Temple and Schur bounds for Ni₄ as a cubane

All 4 sites are Ni²⁺ (s = 1). H = Σ J Sᵢ·Sⱼ over 6 bonds (model values, cm⁻¹):
J = 9 on 2–3
J = 8 on 1–2, 1–4, 2–4, 3–4
J = −8 on 1–3
Bound E(S), the lowest energy of total spin S, and find the ground state's spin.

Bounds are rounded outwards (lower ones down, upper ones up), and the squared elements w and the terms of Schur's sum are rounded up. Errors and differences come from the printed numbers.

With S(…) summing spins, H is H₀ = −8 S₁·S₃ + 8 S(1,3)·S₄ + 8 S(1,3,4)·S₂ plus V = S₂·S₃. If S(1,3) and S(1,3,4) have spins a and b, H₀ has Kambe's levels ε = −8 a(a+1) + 4 S(S+1). Also S₂·S₃ ≥ −1×(1 + 1) = −2.

By Weyl, a sector's nth level is at least its nth ε − 2; ρ is this bound for n = 2. Its first Kambe state has ⟨H⟩ = η ≥ E, where each bond of V adds J × projection factors × the dot product of the groups it joins. V's squared elements w to other states follow from 6j symbols, and only nonzero ones are listed. Temple gives E ≥ η − Σw/(ρ − η) if η < ρ. The Schur complement gives E ≥ L if L < ρ and Σ w/(ε − 2 − L) ≤ η − L.

S = 0, 3 multiplets: (a, b) = (2, 1) at ε = −48, (1, 1) at −16, (0, 1) at 0.
  η = −48 + 1×(3/4)×(−2) = −49.5, and ρ = −18.
  To (1, 1) at −16: w < 0.41667
  Temple: E ≥ −49.5 − 0.41667/31.5 ≥ −49.51323.
  Schur: L = −49.51323 works, as 0.41667/31.51323 ≤ 0.013223 ≤ 0.01323.

S = 1, 6 multiplets: (a, b) = (2, 1) at ε = −40, (2, 2) at −40, (1, 0) at −8, (1, 1) at −8, …
  η = −40 + 1×(3/4)×(−1) = −40.75. The lowest ε is degenerate, so Weyl's E ≥ −42 stands.

Diagonalization certifies −49.5126318 ≤ E(0) ≤ −49.5126317. Errors from that upper end, relative to η − E ≈ −49.5 + 49.5126317 = 0.0126317, with Schur and Ritz keeping the lowest Kambe states exactly:
  Weyl: ≥ −50 (3858%)
  Temple: ≥ −49.51323 (4.7%)
  1 state: ≥ −49.51323 (4.7%), ≤ −49.5 (100%)
  2 states: ≥ −49.5126322 (<0.01%), ≤ −49.512621 (0.085%)
Second-order perturbation theory, −49.5 − 0.41667/32 ≈ −49.51302, is too low by 3.1% of η − E.

For other spins Weyl gives E(2) ≥ −26 from (2, 1), E(3) ≥ −2 from (2, 2), E(4) ≥ 30 from (2, 3). So S = 0 is lowest, by between −42 + 49.5126317 = 7.5126317 and −40.75 + 49.5126318 = 8.7626318 cm⁻¹.